Stability against breakup of a biexciton with hole mass 3 and electron masses 10 and 1 in a plane

Four point charges move in a continuous plane, with H = Σ pᵢ²/2mᵢ + Σᵢ<ⱼ qᵢqⱼ/rᵢⱼ and ħ = 1. Particles 1 to 4 have charges −1, +1, +1, −1 and masses 10, 3, 3, 1. E is the bottom of the spectrum, at zero total momentum, with identical particles symmetric in space. Labels such as 12 name groups of particles. Is there a bound state, and by how much?

All bounds are rounded outwards (lower ones down, upper ones up), with T and the required −V rounded up. Percentages come from the printed numbers and, except the first trial function's, are rounded down.

By the HVZ theorem the continuum starts at the lowest breakup into two fragments. A trial energy proves binding only against lower bounds on those. A fragment with no attraction counts as 0, and a pair with attraction −g/r and ν = 1/mᵢ + 1/mⱼ has −2g²/ν. Triples are bounded below by a verified local energy (Barta) or by their pairs. Upper bounds come from Gaussians or from their own breakups. Rounded outwards:
12, 13: g = 1, ν = 13/30, energy [−4.6154, −4.6153]
24, 34: g = 1, ν = 4/3, energy −1.5
123: [−5.1806, −5.1405], at least 11% below its pair 12
124, 134: [−4.6244, −4.6153], not shown to be below its pair 12
234: [−1.7412, −1.7306], at least 15% below its pair 24

The breakups, up to symmetry, are:
fragments | their charges | energy
12 + 34 | 0, 0 | [−6.1154, −6.1153]
123 + 4 | +1, −1 | [−5.1806, −5.1405]
124 + 3 | −1, +1 | [−4.6244, −4.6153]
234 + 1 | +1, −1 | [−1.7412, −1.7306]
14 + 23 | −2, +2 | 0
The lowest is 12 + 34.

A first trial function is exp(−Σ aᵢⱼrᵢⱼ²), with a₁₂ = a₁₃ = 3.6, a₂₄ = a₃₄ = 0.40 and the rest zero. Its kinetic energy is Σaν ≈ (2 × 3.6 × 13/30 + 2 × 0.40 × 4/3) ≈ 4.19. Each ⟨1/r⟩ is √(2π/Ω), where Ω is the pair's resistance in a network of conductances aᵢⱼ: Ω₁₂ = Ω₁₃ = 0.2639, Ω₁₄ = 1.389, Ω₂₃ = 0.5000, Ω₂₄ = Ω₃₄ = 1.375. The potential energy is −2 × 4.879 + 2.127 + 3.545 − 2 × 2.138 ≈ −8.36. The total, about −4.17, is 32% short of −6.1154.

Sums of such Gaussians, symmetrized and with every aᵢⱼ locally optimized as a random search adds terms, under a growing cap on their widths, give in ball arithmetic the upper bounds U. Margins are relative, and rounded down.
Gaussians | U | margin below −6.1154 | seconds
1 | −5.13 | −16.2% | 0.02
3 | −6.15 | 0.565% | 0.07
8 | −6.55 | 7.10% | 0.3
20 | −6.6867 | 9.34% | 1
60 | −6.7188 | 9.86% | 2.3
200 | −6.7212 | 9.90% | 9.3

U first passes −6.1154 with three Gaussians. The system is bound, by at least 0.605. A separate splitting of H into triples gives E ≥ −7.621, so the binding energy is at most 1.51.

In the last trial state (⟨1/r⟩ is rounded so as to raise the energy, and ⟨r⟩ is uncertified):
pairs | qᵢqⱼ | ⟨1/r⟩ | ⟨r⟩ | ⟨r⟩ of the pair alone
12, 13 | −1 | 6.5944 | 0.358 | 0.217
14 | +1 | 2.1434 | 0.759 | –
23 | +1 | 2.8670 | 0.557 | –
24, 34 | −1 | 2.6319 | 0.718 | 0.667
Its potential energy is thus V ≤ −13.442, and its kinetic energy is found to be T ≤ 11.930/m₁ + 6.4629/m₂ + 6.4629/m₃ + 1.2198/m₄. For other masses the same state, best dilated, gives E ≤ −V²/(4T). That proves binding if it's below each breakup whose fragments don't have opposite charges, since a 1/r tail binds any that do. For example:
change | T | E ≤ | those breakups ≥ | verdict
m₁ × 0.8 | 7.0197 | −6.435 | −5.864 (12 + 34) | bound
m₁ × 1.25 | 6.4828 | −6.967 | −6.339 (12 + 34) | bound
m₂ × 0.8 | 7.2600 | −6.222 | −6.028 (13 + 24) | bound
m₂ × 1.25 | 6.2906 | −7.180 | −6.955 (12 + 34) | bound
m₄ × 0.8 | 7.0264 | −6.428 | −5.879 (12 + 34) | bound
m₄ × 1.25 | 6.4775 | −6.973 | −6.381 (12 + 34) | bound
m₂ and m₃ × 0.8 | 7.7986 | −5.792 | −5.283 (12 + 34) | bound
m₂ and m₃ × 1.25 | 5.8597 | −7.708 | −7.034 (12 + 34) | bound
At the original masses it's enough that −V ≥ 12.823 > √(4 × 6.7214 × 6.1154). The repulsions add up to at most 5.011 and can only raise thresholds, so they could all be 12% stronger.